The second gap of the optical superlattice −2.5 cos 2x − 6 cos 8x

An atom on the infinite line has H = −d²/dx² + V with V = −2.5 cos 2x − 6 cos 8x, of period π, in recoil units. Bound the gap between bands 2 and 3.

Bounds are rounded outwards (lower ones down, upper ones up). Percentages, and bounds on the gap for this V, come from the printed numbers.

V is even, so by Floquet theory gap n lies between the levels aₙ and bₙ that grow out of cos nx and sin nx. Here they are a₂ and b₂, of period π. Adding the amplitudes gives V ≥ v = −8.5.

a₂ is the second level among 1, cos 2x, cos 4x, …, where
V × 1 = −2.5 cos 2x − 6 cos 8x
V cos 2x = −1.25 − 1.25 cos 4x − 3 cos 6x − 3 cos 10x
V cos 4x = −1.25 cos 2x − 3 cos 4x − 1.25 cos 6x − 3 cos 12x
V cos 6x = −3 cos 2x − 1.25 cos 4x − 1.25 cos 8x − 3 cos 14x
V cos 8x = −3 − 1.25 cos 6x − 1.25 cos 10x − 3 cos 16x
Twice the mean of f(H − E)g, for f and g up to cos 8x, is the matrix

  [−2E, −2.5, 0, 0, −6]
  [−2.5, 4 − E, −1.25, −3, 0]
  [0, −1.25, 13 − E, −1.25, 0]
  [0, −3, −1.25, 36 − E, −1.25]
  [−6, 0, 0, −1.25, 64 − E]

At E = 4.204 its pivots in Gaussian elimination (exact in sign) are −8.41, 0.539, 5.90, 3.70 and −0.912. As two are negative, min–max gives a₂ < 4.204. On the omitted waves H − E ≥ q² + v − E, where q ≥ 10 is the wave number. So the Schur complement is at least the matrix minus Σ uuᵀ/(q² + v − E), with u each wave's column of couplings. For the lower bound take E = 4.117:

omitted | u | denominator
cos 10x | (0, −3, 0, 0, −1.25) | 100 − 8.5 − 4.117 = 87.383
cos 12x | (0, 0, −3, 0, 0) | 144 − 8.5 − 4.117 = 131.383
cos 14x | (0, 0, 0, −3, 0) | 196 − 8.5 − 4.117 = 183.383
cos 16x | (0, 0, 0, 0, −3) | 256 − 8.5 − 4.117 = 243.383

The entries that change are
(2, 2): −0.117 − 9/87.383 ≈ −0.219995
(2, 5): 0 − 3.75/87.383 ≈ −0.042915
(3, 3): 8.883 − 9/131.383 ≈ 8.814498
(4, 4): 31.883 − 9/183.383 ≈ 31.833922
(5, 5): 59.883 − 1.5625/87.383 − 9/243.383 ≈ 59.828140

The pivots become −8.23, 0.539, 5.92, 3.75 and 0.428. As only one is negative, a₂ ≥ 4.117.

b₂ is the lowest level among sin 2x, sin 4x, sin 6x, …, where
V sin 2x = −1.25 sin 4x + 3 sin 6x − 3 sin 10x
V sin 4x = −1.25 sin 2x + 3 sin 4x − 1.25 sin 6x − 3 sin 12x
V sin 6x = 3 sin 2x − 1.25 sin 4x − 1.25 sin 8x − 3 sin 14x
V sin 8x = −1.25 sin 6x − 1.25 sin 10x − 3 sin 16x
V sin 10x = −3 sin 2x − 1.25 sin 8x − 1.25 sin 12x − 3 sin 18x
Up to sin 10x the matrix is

  [4 − E, −1.25, 3, 0, −3]
  [−1.25, 19 − E, −1.25, 0, 0]
  [3, −1.25, 36 − E, −1.25, 0]
  [0, 0, −1.25, 64 − E, −1.25]
  [−3, 0, 0, −1.25, 100 − E]

At E = 3.546 its pivots are 0.454, 12.0, 8.54, 60.3 and −0.261. As one is negative, b₂ < 3.546. For the lower bound take E = 3.544:

omitted | u | denominator
sin 12x | (0, −3, 0, 0, −1.25) | 144 − 8.5 − 3.544 = 131.956
sin 14x | (0, 0, −3, 0, 0) | 196 − 8.5 − 3.544 = 183.956
sin 16x | (0, 0, 0, −3, 0) | 256 − 8.5 − 3.544 = 243.956
sin 18x | (0, 0, 0, 0, −3) | 324 − 8.5 − 3.544 = 311.956

The entries that change are
(2, 2): 15.456 − 9/131.956 ≈ 15.3878
(2, 5): 0 − 3.75/131.956 ≈ −0.0284
(3, 3): 32.456 − 9/183.956 ≈ 32.4071
(4, 4): 60.456 − 9/243.956 ≈ 60.4191
(5, 5): 96.456 − 1.5625/131.956 − 9/311.956 ≈ 96.4153

The pivots become 0.456, 12.0, 8.60, 60.2 and 0.862. As none is negative, b₂ ≥ 3.544.

So 0.571 ≤ a₂ − b₂ ≤ 0.66. With other numbers of waves in each sector:

waves | b₂ | a₂ | uncertainty/gap | time
2 | [3.44, 3.90] | [3.83, 4.67] | 224% | 2 ms
3 | [3.53, 3.64] | [4.00, 4.51] | 107% | 2 ms
4 | [3.53, 3.64] | [4.10, 4.24] | 43% | 2 ms
5 | [3.54483, 3.54576] | [4.117, 4.204] | 15% | 2 ms
6 | [3.54486, 3.54528] | [4.1244, 4.1266] | 0.45% | 2 ms
7 | [3.544884, 3.544913] | [4.12452, 4.12499] | 0.086% | 2 ms
8 | [3.544884, 3.544913] | [4.124541, 4.124585] | 0.013% | 2 ms
9 | [3.54488516, 3.54488530] | [4.124542, 4.124567] | 0.0043% | 2 ms
10 | [3.54488516, 3.54488521] | [4.12454329, 4.12454362] | 6.6×10⁻⁵% | 2 ms

The gap therefore lies in [0.57965808, 0.57965846].

Perturbatively, a₂ − b₂ is about twice the amplitude for scattering from wave number −2 to 2. Keeping only forward steps:
−2 → 0 → 2: (−1.25)×(−1.25)/4 ≈ 0.3906
Twice that is about 0.781, which is 1.35 times the true value.

Changing one amplitude:

amplitude of cos 8x | a₂ − b₂
6 | [0.799, 0.800]
0 | [0.679, 0.680]
−3 | [0.627, 0.628]
−6 | [0.579, 0.580]
−12 | [0.494, 0.495]
−18 | [0.418, 0.419]